A donor in a parabolic well and a perpendicular magnetic field

The confinement has ω_z = 4, and B = 1 lies along z. In effective atomic units and without spin, H = ½(p + A)² + 8z² − 1/r, with A = (−½y, ½x, 0). Enclose E, the lowest level with L_z = m = −2 and even parity under z → −z, in the 3D continuum.

Bounds, including intermediate ones, are rounded outwards (lower ones down, upper ones up). Gaps and percentages come from the printed numbers.

In this sector H = H₀ − 1/r with H₀ = ½p² + 0.125ρ² + 8z² − 1, where ρ² = x² + y². Its transverse frequency is 0.5. Its spectrum in the sector starts at E₀ = 3·0.5 + 0.5·4 − 1 = 2.5.

Dropping the harmonic terms leaves the Coulomb level n = 3, so E ≥ −1/18 − 1. By the diamagnetic inequality, 0.25(p + A)² − 1/r ≥ −0.5/0.5. The rest of H is at least 1.6642, so E ≥ 0.6642. The tangent 0.125ρ² ≥ 0.927 − 1.71875/ρ² turns |m| = 2 into 0.75 and n into 1.75, so dropping the well in z, E ≥ −0.2363. Giving 0.085p² to the attraction puts its level n = 3 at −(1/18)/0.17. Then H₀ − 0.085p² starts at 3.5·√0.83 − 1 ≥ 2.1886. Together, E ≥ 1.8618. From above, the trial function r² e^(−λr) with nℓ = 3d has ⟨H⟩ = 0.5λ² − (1/3)λ − 1 + 17.5/λ², and λ = 2.5 gives E ≤ 4.0917.

To prove E ≥ ε, show that H − ε has no negative eigenvalue. For a share t of the kinetic energy, write H − ε = [t(p² + λ²)/2 − 1/r] + W. The bracket is diagonal in the Sturmians, which are Coulomb functions with the common exponent λ and ⟨1/r⟩ = 1. Its entries are tλn − 1, with n = radial nodes + ℓ + 1, so only the first few are negative. If W ≥ 0, then W ≥ WP(PWP)⁻¹PW for any projector P (Aronszajn), and with P on a few Sturmians that leaves a finite matrix. For one function φ, with w = ⟨s, Wφ⟩ on each Sturmian s, the determinant changes sign, so that one negative eigenvalue is lifted, if ⟨φ, Wφ⟩ + Σw²/(tλn − 1) < 0. Sturmians left out of a table have w = 0.

Take t = 0.092, λ = 3 and ε = 1.921. Then H₀ − 0.046p² starts at 3.5·√0.908 − 1 ≥ 2.3351. That is at least ε + tλ²/2 = 2.335, so W ≥ 0. For the single Sturmian φ with nℓ = 3d,
  Wφ = [8.172/r − 7.421 + 0.125ρ² + 8z²]φ.
The table has each operator's element between s and φ at λ = 1. By scaling, w is their sum with the weights −7.421/3 ≈ −2.4737, 0.125/3³ ≈ 0.0046296 and 8/3³ ≈ 0.29630, plus 8.172 for s = φ.
s (nℓ) | overlap | ρ² | z² | w | tλn − 1 | w²/(tλn − 1)
3d | 3 | 36 | 6 | 2.695 | −0.172 | −42.23
4d | −√6/2 | −18√6 | −3√6 | 0.6482 | 0.104 | 4.040
5d | 0 | 36√21/7 | 6√21/7 | 1.273 | 0.38 | 4.265
5g | 0 | −30√7/7 | 30√7/7 | 3.307 | 0.38 | 28.78
6d | 0 | −9√14/7 | −3√14/14 | −0.2598 | 0.656 | 0.1029
6g | 0 | 3√70/7 | −3√70/7 | −1.046 | 0.656 | 1.668
The last column and ⟨φ, Wφ⟩ = 2.695 add up to −0.68 < 0. That lifts the bracket's only negative entry, so E ≥ 1.921.

Now P takes all Sturmians with n ≤ N. The upper bound is Rayleigh–Ritz's in the same shells, with its own λ, and both are checked in interval arithmetic.
N | functions | λ | t | lower | upper | gap/binding | seconds, given λ
3 | 1 | 3 | 0.092 | 1.92 | 4.1 | 4.5 | 0.03
4 | 2 | 2.4 | 0.118 | 1.94 | 3.9 | 4.1 | 0.02
5 | 4 | 3.5 | 0.068 | 1.962 | 2.72 | 1.6 | 0.02
7 | 9 | 4 | 0.052 | 1.991 | 2.29 | 0.62 | 0.03
9 | 16 | 3 | 0.0784 | 2.007 | 2.13 | 0.25 | 0.02
12 | 30 | 4 | 0.04964 | 2.0147 | 2.052 | 0.077 | 0.02
16 | 56 | 5 | 0.03387 | 2.01676 | 2.0209 | 0.0086 | 0.04
22 | 110 | 6 | 0.02443 | 2.017109 | 2.017278 | 3.5e-4 | 0.2
30 | 210 | 6 | 0.02443 | 2.017171 | 2.0171867 | 3.3e-5 | 0.5
42 | 420 | 8 | 0.014 | 2.017186134 | 2.017186150 | 3.3e-8 | 0.4
The binding energy obeys 0.482813850 ≤ E₀ − E ≤ 0.482813866, and relative gaps use its lower end. The earlier lower bounds fall short of the best upper one by 636% (free atom), 280% (diamagnetic inequality), 467% (tangent), 32% (shared kinetic energy) and 20% (one-function projection).

Keeping only the lowest angular momenta, at N = 30 and the same λ, with t searched afresh:
max ℓ | its weight in ψ at N = 42 (uncertified) | lower | upper
2 | 0.7019 | 1.80 | 3.8
4 | 0.2051 | 1.944 | 2.65
6 | 0.0653 | 1.986 | 2.26
8 | 0.0198 | 2.004 | 2.110
10 | 0.0057 | 2.0128 | 2.051

The best Ritz function's moments (uncertified), with the first trial's in brackets, are ⟨1/r⟩ ≈ 0.506 (0.833), ⟨ρ²⟩ ≈ 5.12 (1.92) and ⟨z²⟩ ≈ 0.124 (0.320).

Varying a factor on the confining frequencies:
factor | E₀ | binding at least | at most
0.3 | 1.1 | 0.46457 | 0.46462
0.7 | 1.9 | 0.47882 | 0.47884
1 | 2.5 | 0.48281 | 0.48282
1.4 | 3.3 | 0.48571 | 0.48573

The sector's lowest level of H + gρ² is concave in g, and its slope is the mean ⟨ρ²⟩. So the chords between lower bounds at ±g and E ≤ 2.017186150 enclose that mean.
g | lower at g | lower at −g | mean ≥ | ≤
0.04 | 2.208990852 | 1.794746382 | 4.79 | 5.57
0.004 | 2.037516134 | 1.996558871 | 5.082 | 5.157
0.0004 | 2.019232287 | 2.015137008 | 5.1153 | 5.1229
The magnetic moment is −dE/dB = 1 − 0.25⟨ρ²⟩, so it lies between −0.2808 and −0.2788.